Width of the first band of the optical superlattice −1.5 cos 6x − cos 8x + 2 cos 10x

An atom on the infinite line has H = −d²/dx² + V with V = −1.5 cos 6x − cos 8x + 2 cos 10x, of period π, in recoil units. Bound the width of band 1, counting the lowest as 1.

Bounds are rounded outwards (lower ones down, upper ones up). Percentages, and bounds on the width for this V, come from the printed numbers.

V is even, so by Floquet theory gap n lies between the levels aₙ and bₙ that grow out of cos nx and sin nx. Band 1 runs from a₀ to min(a₁, b₁), and bounding all three as below shows that these are a₀ and a₁. Subdividing the period proves V ≥ v = −3.54, against −4.5 from the amplitudes alone.

a₀ is the lowest level among 1, cos 2x, cos 4x, …, where
V × 1 = −1.5 cos 6x − cos 8x + 2 cos 10x
V cos 2x = −0.75 cos 4x − 0.5 cos 6x + 0.25 cos 8x − 0.5 cos 10x + cos 12x
V cos 4x = −0.75 cos 2x − 0.5 cos 4x + cos 6x − 0.75 cos 10x − 0.5 cos 12x + cos 14x
Twice the mean of f(H − E)g, for f and g up to cos 4x, is the matrix

  [−2E, 0, 0]
  [0, 4 − E, −0.75]
  [0, −0.75, 15.5 − E]

At E = 0.01 its pivots in Gaussian elimination (exact in sign) are −0.0200, 3.99 and 15.3. As one is negative, min–max gives a₀ < 0.01. On the omitted waves H − E ≥ q² + v − E, where q ≥ 6 is the wave number. So the Schur complement is at least the matrix minus Σ uuᵀ/(q² + v − E), with u each wave's column of couplings. For the lower bound take E = −0.07:

omitted | u | denominator
cos 6x | (−1.5, −0.5, 1) | 36 − 3.54 + 0.07 = 32.53
cos 8x | (−1, 0.25, 0) | 64 − 3.54 + 0.07 = 60.53
cos 10x | (2, −0.5, −0.75) | 100 − 3.54 + 0.07 = 96.53
cos 12x | (0, 1, −0.5) | 144 − 3.54 + 0.07 = 140.53
cos 14x | (0, 0, 1) | 196 − 3.54 + 0.07 = 192.53

The entries that change are
(1, 1): 0.14 − 2.25/32.53 − 1/60.53 − 4/96.53 ≈ 0.0129
(1, 2): 0 − 0.75/32.53 + 0.25/60.53 + 1/96.53 ≈ −0.0086
(1, 3): 0 + 1.5/32.53 + 1.5/96.53 ≈ 0.0617
(2, 2): 4.07 − 0.25/32.53 − 0.0625/60.53 − 0.25/96.53 − 1/140.53 ≈ 4.0516
(2, 3): −0.75 + 0.5/32.53 − 0.375/96.53 + 0.5/140.53 ≈ −0.7350
(3, 3): 15.57 − 1/32.53 − 0.5625/96.53 − 0.25/140.53 − 1/192.53 ≈ 15.5265

The pivots become 0.0129, 4.05 and 15.1. As none is negative, a₀ ≥ −0.07.

a₁ is the lowest level among cos x, cos 3x, cos 5x, …, where
V cos x = −0.75 cos 5x − 1.25 cos 7x + 0.5 cos 9x + cos 11x
V cos 3x = −0.75 cos 3x − 0.5 cos 5x + cos 7x − 0.75 cos 9x − 0.5 cos 11x + cos 13x
V cos 5x = −0.75 cos x − 0.5 cos 3x + cos 5x − 0.75 cos 11x − 0.5 cos 13x + cos 15x
Up to cos 5x the matrix is

  [1 − E, 0, −0.75]
  [0, 8.25 − E, −0.5]
  [−0.75, −0.5, 26 − E]

At E = 0.98 its pivots are 0.0200, 7.27 and −3.14. As one is negative, a₁ < 0.98. For the lower bound take E = 0.93:

omitted | u | denominator
cos 7x | (−1.25, 1, 0) | 49 − 3.54 − 0.93 = 44.53
cos 9x | (0.5, −0.75, 0) | 81 − 3.54 − 0.93 = 76.53
cos 11x | (1, −0.5, −0.75) | 121 − 3.54 − 0.93 = 116.53
cos 13x | (0, 1, −0.5) | 169 − 3.54 − 0.93 = 164.53
cos 15x | (0, 0, 1) | 225 − 3.54 − 0.93 = 220.53

The entries that change are
(1, 1): 0.07 − 1.5625/44.53 − 0.25/76.53 − 1/116.53 ≈ 0.02306
(1, 2): 0 + 1.25/44.53 + 0.375/76.53 + 0.5/116.53 ≈ 0.03726
(1, 3): −0.75 + 0.75/116.53 ≈ −0.74356
(2, 2): 7.32 − 1/44.53 − 0.5625/76.53 − 0.25/116.53 − 1/164.53 ≈ 7.28197
(2, 3): −0.5 − 0.375/116.53 + 0.5/164.53 ≈ −0.50018
(3, 3): 25.07 − 0.5625/116.53 − 0.25/164.53 − 1/220.53 ≈ 25.05912

The pivots become 0.0231, 7.22 and 1.02. As none is negative, a₁ ≥ 0.93.

So 0.92 ≤ a₁ − a₀ ≤ 1.05. With other numbers of waves in each sector:

waves | a₀ | a₁ | uncertainty/width | time
1 | [−0.064, 0.001] | [0.925, 1.001] | 14% | 2 ms
2 | [−0.064, 0.001] | [0.925, 1.001] | 14% | 2 ms
3 | [−0.064, 0.001] | [0.930, 0.978] | 11% | 2 ms
4 | [−0.061, −0.031] | [0.933, 0.946] | 4.3% | 2 ms
5 | [−0.060, −0.039] | [0.9336, 0.9419] | 3.0% | 3 ms
6 | [−0.059111, −0.059097] | [0.933899, 0.933915] | 0.0030% | 2 ms
7 | [−0.0591101, −0.0591004] | [0.9338996, 0.9339063] | 0.0017% | 2 ms
8 | [−0.0591100, −0.0591037] | [0.9338996, 0.9339042] | 0.0011% | 2 ms
9 | [−0.0591100, −0.0591084] | [0.93389970, 0.93389988] | 0.00018% | 2 ms

The width therefore lies in [0.99300810, 0.99300988], about 99% of the free value 1 − 0.

A band's Wannier function is centred on x = 0 if its two edges have the same parity, and on π/2 otherwise (Kohn, Zak). Certified with up to 24 waves, and rounded outwards:

band | bottom | top | centre
1 | a₀ ≥ −0.0592 | a₁ ≤ 0.9339 | 0
2 | b₁ ≥ 0.9373 | b₂ ≤ 3.8848 | 0
3 | a₂ ≥ 3.9347 | a₃ ≤ 8.1951 | 0

Changing one amplitude:

amplitude of cos 10x | width of band 1
−2 | [0.965, 0.966]
0 | [0.980, 0.981]
1 | [0.986, 0.987]
2 | [0.993, 0.994]
4 | [0.980, 0.981]
6 | [0.962, 0.963]